A moment bootstrap for the extended Hubbard model on the ladder with decorated rungs at n = 1

Spin-½ electrons move on an infinite one-dimensional lattice with sites A, B and C in each cell. Each cell's bonds, with the far end's cell offset in brackets, are of two types:
  α (legs): A–A(1), C–C(1)
  β (rungs): A–B, B–C
Coordination numbers are 3 for A and C, and 2 for B.

  H = Σ_bonds [−t T_ij + V q_i q_j] + Σ_sites (U/2) q_i²,

with T_ij = Σ_σ (c†_iσ c_jσ + h.c.) and q_i = n_i − 1. Here t = 1, V = 0.5 and U = 6. There is n = 1 electron per site, and e is the ground-state energy per site. Which families of operators raise the lower bound on e most?

Bounds on e are rounded outwards (lower ones down, upper ones up). Gaps and percentages come from the rounded bounds.

For any operators O_a, the matrix ⟨O_a† O_b⟩ is positive semidefinite. The expectation values (moments) of a ground state averaged over the symmetries of H, particle–hole included, obey this. So the least energy of all symmetric moments that do, and that have the given density, is a lower bound, which a sum of squares certifies. Sites are named by position, so B1 is site B of cell 1. The equations of motion
  [c↑(A1), H] = −[c↑(A0) + c↑(B1) + c↑(A2)] + 6(n↓(A1) − ½) c↑(A1) + 0.5 [q(A0) + q(B1) + q(A2)] c↑(A1),
  [c↑(B0), H] = −[c↑(A0) + c↑(C0)] + 6(n↓(B0) − ½) c↑(B0) + 0.5 [q(A0) + q(C0)] c↑(B0)
suggest which O to try.

Positive density matrices on single bonds, kept throughout, give e ≥ −1.7441. At that optimum the amplitudes g = ⟨c†_i↑ c_j↑⟩ around site A have Σg² = 3 × 0.4581² ≈ 0.630, above Pauli's limit ⟨n↑⟩(1 − ⟨n↑⟩) = 0.500 × 0.500 ≈ 0.250. Operators are taken from windows: those of radius 0 to 4, counted in bonds, around the site A0 hold 1, 4, 9, 15 and 21 sites. Taking as O every c_i and c†_i in the largest window gives −1.2652. That optimum has Σg² = 3 × 0.2726² ≈ 0.223. The site is empty, spin up, spin down or doubly occupied with probabilities 0.040, 0.460, 0.460 and 0.040, for which Cauchy–Schwarz allows 0.460(√0.040 + √0.040)² ≈ 0.074, so no state has these moments. Adding b_iσ = (2n_i,−σ − 1)c_iσ gives −0.7655. With windows of radius 0, 1, 2, 3 and 4 this bound is −1.7441, −0.8989, −0.7785, −0.7671 and −0.7655.

Upper bounds come from trial states. Uncorrelated sites, filled at random so as to minimize just the on-site terms, have energy 0. A Hartree–Fock state in a doubled cell (local spins up to 0.44, hardly any net spin) gives e ≤ −0.4574. Matrix-product states of bond dimension 16, 40 and 100 give e ≤ −0.5348, −0.5489 and −0.5521. A gap is the distance from a lower bound to −0.5521, relative to the energy 0.5521 gained over the uncorrelated sites.

Each round now tries every remaining family and keeps the best. One-site operators fill the window of radius 4, and the others that of radius 3, which has 16 bonds. Here a pair i, j is a bond; a triple i, j, k is any three connected sites; l is two bonds from i; S is the spin. Adjoints and all spin components are included. The 4-site ρ is the density matrix of the sites A0 B0 C0 A1. A ground state also has ⟨[H, O]⟩ = 0, which is tried for number-conserving O of low degree whose equation needs no new moments. Trials above a size limit were skipped. Each entry is the rise of the rounded lower bound, in percent of the distance 0.2134 from −0.7655 to the upper bound, and 0 stands for anything under 0.05.
family | new moments at first | round 1 | round 2 | round 3 | round 4
{n_i, n_i², S_i, c†_i c_j} | 216 | 23.8 | 9.0 | 0.4 | 0.1
{c_i c_i, c_i c_j} | 79 | 0 | 0 | 0 | 0
q_i c_j | 112 | 42.7 | 18.7 | kept | kept
S_i c_j | 150 | 49.9 | kept | kept | kept
c†_i c_j c_j | 111 | 3.9 | 0.3 | 3.2 | 0.7
S_i b_j | 150 | 42.5 | 18.1 | 7.8 | kept
c†_i c_j c_k | 1174 | 12.1 | not tried | not tried | not tried
c_i c_l | 127 | 0 | 0 | 0 | 0
S_i c_l | 303 | 9.7 | 4.6 | 6.1 | 5.4
S_i S_l | 167 | 0 | 0 | 0 | 0
4-site ρ | 444 | 29.1 | 12.0 | 3.0 | 2.1
⟨[H, O]⟩ = 0 | 0 | no equations | no equations | 0 | 0
Once q_i c_j is in, the gain from c†_i c_j c_j grows from 0.3% to 3.2%.

In the ladder each row adds to those above it. The last columns are some uncertified means at one optimum. Sums and limits use their unrounded values.
added | moments | largest matrix | seconds for this solve alone | lower bound | gap | q_i² on A and C | q_i² on B | T_ij on α | T_ij on β | S_i·S_j on α | Σg² | its Cauchy–Schwarz limit
bonds only | 14 | 4 | <0.1 | −1.7441 | 216% | 0.300 | 0.300 | 1.832 | 1.832 | −0.525 | 0.630 | 0.210
c_i | 26 | 21 | <0.1 | −1.2652 | 129% | 0.081 | 0.081 | 1.090 | 1.090 | −0.689 | 0.223 | 0.074
b_i | 57 | 42 | <0.1 | −0.7655 | 39% | 0.185 | 0.160 | 0.793 | 0.978 | −0.374 | 0.138 | 0.151
S_i c_j | 207 | 74 | 0.1 | −0.6591 | 19% | 0.197 | 0.161 | 0.754 | 0.935 | −0.249 | 0.126 | 0.158
q_i c_j | 380 | 106 | 0.3 | −0.6191 | 12% | 0.179 | 0.143 | 0.730 | 0.882 | −0.257 | 0.115 | 0.147
S_i b_j | 709 | 138 | 1 | −0.6024 | 9.1% | 0.184 | 0.147 | 0.731 | 0.878 | −0.256 | 0.115 | 0.150
S_i c_l | 1491 | 188 | 5 | −0.5908 | 7.0% | 0.182 | 0.147 | 0.712 | 0.876 | −0.241 | 0.111 | 0.149
A spin with three neighbours has Σ_j S_i·S_j ≥ −1.25. In the row 'b_i', site A holds a spin with probability 0.814, which allows −1.018, yet the sum is −1.196. The later rows respect this to 0.01 at that site.

From the bound −0.5908 after round 4, leaving out b_i costs 0.1561; c_i costs 0.1396; q_i c_j costs 0.0232; S_i b_j costs 0.0153; S_i c_j costs 0.0147; S_i c_l costs 0.0116.

The gap 0.0387 of the best bound splits among the terms of H by the difference of their uncertified means:
term | coefficient per site | mean in the bound | in the best trial state | part of the gap
q_i² on A and C | 2 | 0.1823 | 0.1729 | −0.0188
q_i² on B | 1 | 0.1474 | 0.1433 | −0.0041
T_ij on α bonds | −2/3 | 0.7120 | 0.6621 | 0.0333
q_i q_j on α bonds | 1/3 | −0.0608 | −0.0453 | 0.0052
T_ij on β bonds | −2/3 | 0.8759 | 0.8457 | 0.0201
q_i q_j on β bonds | 1/3 | −0.0715 | −0.0627 | 0.0029
These approximate parts add up to 0.0386.

Result: −0.5908 ≤ e ≤ −0.5521, a gap of 7.0%. The best mean-field energy found, −0.4574, is too high by 0.0947 to 0.1334.